A sum of squares for two coupled anharmonic coordinates

(a) A particle in two dimensions has H = −∇² + V with V = x⁴/4 + x²y²/4 + 9y⁴ (ħ²/2m = 1). E₀ is its lowest energy. Enclose E₀ between a sum of squares and a Gaussian.
(b) As in (a), with V = x⁴ + x²y²/4 + 9y⁴.
(c) As in (a), with V = 9x⁴ + x²y²/4 + 9y⁴.

Bounds are rounded outwards (lower ones down, upper ones up). Gaps and percentages come from the rounded numbers as printed.

(a) For any real vector field W, H = ΣAᵢ†Aᵢ + U with Aᵢ = ∂ᵢ + Wᵢ and U = V + div W − |W|². So E₀ ≥ min U.

W = (2x/3, 2y/3) has div W = 4/3 and |W|² = 4x²/9 + 4y²/9, so
  U = x⁴/4 + x²y²/4 + 9y⁴ − 4x²/9 − 4y²/9 + 4/3
    = (1/4)(x² + y²/2 − 8/9)² + (143/16)(y² − 8/117)² + y² + 128/117
and E₀ ≥ 128/117 > 1.09.

W = (x/2, 2y) has div W = 5/2 and |W|² = x²/4 + 4y², so
  U = x⁴/4 + x²y²/4 + 9y⁴ − x²/4 − 4y² + 5/2
    = (1/4)(x² + y²/2 − 1/2)² + (143/16)(y² − 31/143)² + 577/286
and E₀ ≥ 577/286 > 2.01.

Upper bound. Let ψ² be Gaussian with variances (α, β) and mean 0, so that its kinetic energy is 1/(4α) + 1/(4β). Here ⟨V⟩ = 3α²/4 + αβ/4 + 27β². With α = 2/3 and β = 1/6, E₀ ≤ (3/8 + 3/2) + (1/3 + 1/36 + 3/4) = 215/72 < 2.99.

So 2.01 ≤ E₀ ≤ 2.99, a gap of 34% of the zero-point energy. Numerically (uncertified) E₀ ≈ 2.898. On the same scale the lower bounds 1.09 and 2.01 miss it by 62% and 31%, and the upper by 3.2%.

(b) W = (x, y) has div W = 2 and |W|² = x² + y², so
  U = x⁴ + x²y²/4 + 9y⁴ − x² − y² + 2
    = (x² + y²/8 − 1/2)² + (575/64)(y² − 28/575)² + 994/575
and E₀ ≥ 994/575 > 1.72.

W = (x, 2y) has div W = 3 and |W|² = x² + 4y², so
  U = x⁴ + x²y²/4 + 9y⁴ − x² − 4y² + 3
    = (x² + y²/8 − 1/2)² + (575/64)(y² − 124/575)² + 1341/575
and E₀ ≥ 1341/575 > 2.33.

Upper bound. Here ⟨V⟩ = 3α² + αβ/4 + 27β². With α = 1/3 and β = 1/6, E₀ ≤ (3/4 + 3/2) + (1/3 + 1/72 + 3/4) = 241/72 < 3.35.

So 2.33 ≤ E₀ ≤ 3.35, a gap of 31% of the zero-point energy. Numerically (uncertified) E₀ ≈ 3.282. On the same scale the lower bounds 1.72 and 2.33 miss it by 48% and 29%, and the upper by 2.1%.

(c) W = (2x, 2y) has div W = 4 and |W|² = 4x² + 4y², so
  U = 9x⁴ + x²y²/4 + 9y⁴ − 4x² − 4y² + 4
    = 9(x² + y²/72 − 2/9)² + (5183/576)(y² − 16/73)² + 228/73
and E₀ ≥ 228/73 > 3.12.

Upper bound. Here ⟨V⟩ = 27α² + αβ/4 + 27β². With α = 1/6 and β = 1/6, E₀ ≤ (3/2 + 3/2) + (3/4 + 1/144 + 3/4) = 649/144 < 4.51.

So 3.12 ≤ E₀ ≤ 4.51, a gap of 31% of the zero-point energy. Numerically (uncertified) E₀ ≈ 4.419. On the same scale the lower bound misses it by 29%, and the upper by 2.1%.